Where are the electrons of Tb⁴⁰⁺?

Tb⁴⁰⁺ (manganese-like terbium) has 25 electrons and a fixed nucleus, with H = Σᵢ(−½∇ᵢ² − 65/rᵢ) + W (continuum, nonrelativistic, atomic units), where W sums 1/rᵢⱼ over 300 pairs. Let n count the electrons within R of the nucleus. Bound ⟨n⟩ in an exact ground state, of energy E, for R = 0.032, 0.12, 0.17 and 0.36 bohr.

Bounds are rounded outwards (lower ones down, upper ones up). The gap and percentages come from the printed numbers.

The Hartree–Fock determinant [Ar] 3d⁷ ⁴F gives E ≤ −10098. So for any number t, a lower bound L on H + tn gives, in the ground state, t⟨n⟩ ≥ L − E ≥ L + 10098. Smearing the 25 electrons to Gaussians of width s lowers their repulsion, and their difference from a screening charge (charges q shaped like exp(−r²/a²)) has a positive Coulomb energy. Dropping that square gives Onsager's inequality W ≥ Σᵢu(rᵢ) − D, with u(r) = maxₛ[Σq erf(r/√(a² + s²))/r − 1/(√(2π)s)] and D = ΣΣqq′/√(π(a² + a′²)). That leaves independent electrons, whose lowest levels we add up. At t = 0, (q, a) = (1.9, 0.024), (7, 0.072), (16, 0.2) gives D ≤ 1804.73 (the unrounded sum of self-energies near 60.0, 272, 511 and cross terms near 198, 170, 595). At a few radii, with one term for each Gaussian and the smeared electron's self-energy last, adding the terms as rounded:

r | best s | u(r) | screened charge 65 − ru
0.01 | 0.016 | 71 + 106 + 90 − 25 = 242 | 62.6
0.02 | 0.018 | 62 + 104 + 90 − 22 = 234 | 60.3
0.05 | 0.027 | 36.1 + 89.9 + 87.7 − 14.8 = 198.9 | 55.1
0.1 | 0.043 | 18.9 + 63.6 + 81.7 − 9.3 = 154.9 | 49.5
0.2 | 0.075 | 9.5 + 34.8 + 65.2 − 5.3 = 104.2 | 44.2
0.5 | 0.21 | 3.80 + 13.98 + 31.53 − 1.90 = 47.41 | 41.3

Lower bounds on the filled levels of −½∇² − 65/r + u are 1s² −1883.47, 2s² −365.49, 2p⁶ −353.48, 3s² −131.37, 3p⁶ −126.08, 3d⁷ −116.42, so E ≥ −8452.96 − 1804.73 ≥ −10258. That gap, 160 or 1.6% of the upper bound's size, gets divided by t, so t can't be small, while a large t distorts the atom.

The term tn is a barrier of radius R for t > 0, which bounds the count from below, and a well for t < 0, which bounds it from above. The screening is refitted each time. The table has the best t tried from a round series, and, if that gives information, a smaller and a larger one.

R | t | L | count
0.032 | 300 | −9666 | ≥ 1.4
0.032 | 700 | −8942 | ≥ 1.6
0.032 | 1500 | −7759 | ≥ 1.5
0.032 | −300 | −10896 | ≤ 2.7
0.032 | −700 | −11830 | ≤ 2.5
0.032 | −1500 | −14100 | ≤ 2.7
0.12 | 70 | −9564 | ≥ 7.6
0.12 | 150 | −8832 | ≥ 8.4
0.12 | 300 | −7731 | ≥ 7.8
0.12 | −50 | −10788 | ≤ 13.8
0.12 | −100 | −11352 | ≤ 12.6
0.12 | −200 | −12662 | ≤ 12.9
0.17 | 70 | −9351 | ≥ 10.6
0.17 | 150 | −8442 | ≥ 11.0
0.17 | 300 | −6951 | ≥ 10.4
0.17 | −30 | −10694 | ≤ 19.9
0.17 | −70 | −11339 | ≤ 17.8
0.17 | −150 | −12823 | ≤ 18.2
0.36 | 30 | −9546 | ≥ 18.4
0.36 | 70 | −8682 | ≥ 20.2
0.36 | 150 | −7600 | ≥ 16.6
0.36 | −1000 | −35147 | ≤ 25.1 (no information)

For the barrier of height 700 and radius 0.032, (q, a) = (1.7, 0.026), (7.5, 0.078), (15.7, 0.21) gives D ≤ 1710.72 and, per electron, the lower bounds 1s² −1386.66, 2p⁶ −332.40, 2s² −331.14, 3s² −124.18, 3p⁶ −121.00, 3d⁷ −118.01, so H + tn ≥ −7230.43 − 1710.72 ≥ −8942. Hence ⟨n⟩ ≥ (−8942 + 10098)/700 ≥ 1.6.

For the well of depth 700 and radius 0.032, (q, a) = (2.3, 0.023), (6.4, 0.065), (16.1, 0.19) gives D ≤ 1925.63 and, per electron, the lower bounds 1s² −2433.66, 2p⁶ −394.60, 2s² −388.86, 3s² −136.35, 3p⁶ −135.60, 3d⁷ −115.02, so H + tn ≥ −9904.08 − 1925.63 ≥ −11830. Hence ⟨n⟩ ≤ (−11830 + 10098)/(−700) ≤ 2.5.

Taking the best rows, and that the count lies between 0 and 25:

R | subshells with ⟨r⟩ < R | determinant's count | certified count | enclosed charge 65 − ⟨n⟩
0.032 | 1s | 2.0 | 1.6 to 2.5 | 62.5 to 63.4
0.12 | 1s 2s 2p | 10.2 | 8.4 to 12.6 | 52.4 to 56.6
0.17 | 1s 2s 2p | 13.8 | 11.0 to 17.8 | 47.2 to 54.0
0.36 | 1s 2s 2p 3s 3p 3d | 24.0 | 20.2 to 25.0 | 40.0 to 44.8

The intervals span 45%, 41%, 49% and 20% of the determinant's counts. On average at most 4.8 electrons lie beyond 0.36 bohr.